Slicing a valley into transverse oscillators

(a) A particle in two dimensions has H = −∇² + V with V = x⁴/2 + x² + (y − x/4)² (ħ²/2m = 1). E₀ is its lowest energy. Bound E₀ from below by solving for y at fixed x, and from above by a trial state.
(b) As in (a), with V = x⁴/2 + 2x² + (y − x/4)².
(c) As in (a), with V = x⁴/2 + 4x² + (y − x/4)².

Bounds are rounded outwards (lower ones down, upper ones up). Gaps and percentages come from the rounded numbers as printed.

(a) At fixed x the y oscillator has energy at least 1. So E₀ is at least the lowest level of a particle on the line, for which now V = x⁴/2 + x² + 1. Its ground state is even, so work on x > 0. For real W(x), integrating ‖ψ′ + Wψ‖² by parts gives H = A†A + U, with A = d/dx + W and U = V + W′ − W² (W(0) = 0 leaves no boundary term). As A†A ≥ 0, E₀ ≥ inf U, and a number lies under U if the difference can be written with no negative term.

With W = ax, U = x⁴/2 + (1 − a²)x² + a + 1, and inf U is largest near a = 1.19. For W = 5x/4,
  W′ = 5/4 and W² = 25x²/16
  U = x⁴/2 − 9x²/16 + 9/4
  U − 1071/512 = x⁴/2 − 9x²/16 + 81/512 = (1/2)(x² − 9/16)² ≥ 0
so E₀ ≥ 1071/512 > 2.091.

With W = bx² + ax, U = (1/2 − b²)x⁴ − 2abx³ + (1 − a²)x² + 2bx + a + 1, and inf U is largest near a = 1.18 and b = 0.164. For W = 7x²/40 + 47x/40,
  W′ = 7x/20 + 47/40 and W² = 49x⁴/1600 + 329x³/800 + 2209x²/1600
  U = 751x⁴/1600 − 329x³/800 − 609x²/1600 + 7x/20 + 87/40
  U − 87/40 = x(x − 1)²(751x/1600 + 8/55) + (1681/4400)x(x − 30/41)² ≥ 0
so E₀ ≥ 87/40 = 2.175.

Upper bound, in the plane. Under ψ², let x and y − κx/4 be independent Gaussians with variances α and β, and means 0. The Gaussian has ⟨H⟩ = 1/(4α) + 1/(4β) + κ²/(64β) + 3α²/2 + α + β + α(1 − κ)²/16, and α = 7/20, β = 1/2 and κ = 2/5 give E₀ ≤ 5/7 + 1/2 + 1/200 + 427/800 + 1/2 + 63/8000 < 2.261.

So 2.175 ≤ E₀ ≤ 2.261, a gap of 3.8% of the zero-point energy. Numerically (uncertified) E₀ ≈ 2.2548. On the same scale the lower bounds 2.091 and 2.175 miss it by 7.3% and 3.5%, and the upper by 0.27%. The problem on the line has its level near 2.2419, so slicing causes 16% of the best lower bound's miss.

(b) At fixed x the y oscillator has energy at least 1. So E₀ is at least the lowest level of a particle on the line, for which now V = x⁴/2 + 2x² + 1.

With W = ax, U = x⁴/2 + (2 − a²)x² + a + 1, and inf U is largest near a = 1.53. For W = 3x/2,
  W′ = 3/2 and W² = 9x²/4
  U = x⁴/2 − x²/4 + 5/2
  U − 79/32 = x⁴/2 − x²/4 + 1/32 = (1/2)(x² − 1/4)² ≥ 0
so E₀ ≥ 79/32 > 2.468.

With W = bx² + ax, U = (1/2 − b²)x⁴ − 2abx³ + (2 − a²)x² + 2bx + a + 1, and inf U is largest near a = 1.52 and b = 0.121. For W = x²/8 + 38x/25,
  W′ = x/4 + 38/25 and W² = x⁴/64 + 19x³/50 + 1444x²/625
  U = 31x⁴/64 − 19x³/50 − 194x²/625 + x/4 + 63/25
  U − 63/25 = 31x⁴/64 − 19x³/50 − 194x²/625 + x/4 = x(x − 4/5)²(31x/64 + 25/64) + 7x³/1600 + 23x²/5000 ≥ 0
so E₀ ≥ 63/25 = 2.52.

Upper bound, in the plane. The Gaussian has ⟨H⟩ = 1/(4α) + 1/(4β) + κ²/(64β) + 3α²/2 + 2α + β + α(1 − κ)²/16, and α = 3/10, β = 1/2 and κ = 2/5 give E₀ ≤ 5/6 + 1/2 + 1/200 + 147/200 + 1/2 + 27/4000 = 30961/12000 < 2.581.

So 2.520 ≤ E₀ ≤ 2.581, a gap of 2.4% of the zero-point energy. Numerically (uncertified) E₀ ≈ 2.5768. On the same scale the lower bounds 2.468 and 2.520 miss it by 4.2% and 2.2%, and the upper by 0.16%. The problem on the line has its level near 2.5652, so slicing causes 20% of the best lower bound's miss.

(c) At fixed x the y oscillator has energy at least 1. So E₀ is at least the lowest level of a particle on the line, for which now V = x⁴/2 + 4x² + 1.

With W = ax, U = x⁴/2 + (4 − a²)x² + a + 1, and inf U is largest near a = 2.06. For W = 51x/25,
  W′ = 51/25 and W² = 2601x²/625
  U = x⁴/2 − 101x²/625 + 76/25
  U − 151/50 = x⁴/2 − 101x²/625 + 1/50 = (1/2)(x² − 1/5)² + 24x²/625 ≥ 0
so E₀ ≥ 151/50 = 3.02.

With W = bx² + ax, U = (1/2 − b²)x⁴ − 2abx³ + (4 − a²)x² + 2bx + a + 1, and inf U is largest near a = 2.06 and b = 0.0813. For W = x²/16 + 33x/16,
  W′ = x/8 + 33/16 and W² = x⁴/256 + 33x³/128 + 1089x²/256
  U = 127x⁴/256 − 33x³/128 − 65x²/256 + x/8 + 49/16
  U − 1171/384 = (x − 2/3)²(127x²/256 + 155x/384 + 41/2304) + (53/1152)(x − 1/3)² ≥ 0
so E₀ ≥ 1171/384 > 3.049.

Upper bound, in the plane. The Gaussian has ⟨H⟩ = 1/(4α) + 1/(4β) + κ²/(64β) + 3α²/2 + 4α + β + α(1 − κ)²/16, and α = 23/100, β = 1/2 and κ = 8/25 give E₀ ≤ 25/23 + 1/2 + 2/625 + 19987/20000 + 1/2 + 6647/1000000 < 3.097.

So 3.049 ≤ E₀ ≤ 3.097, a gap of 1.6% of the zero-point energy. Numerically (uncertified) E₀ ≈ 3.0953. On the same scale the lower bounds 3.020 and 3.049 miss it by 2.4% and 1.5%, and the upper by 0.055%. The problem on the line has its level near 3.0854, so slicing causes 21% of the best lower bound's miss.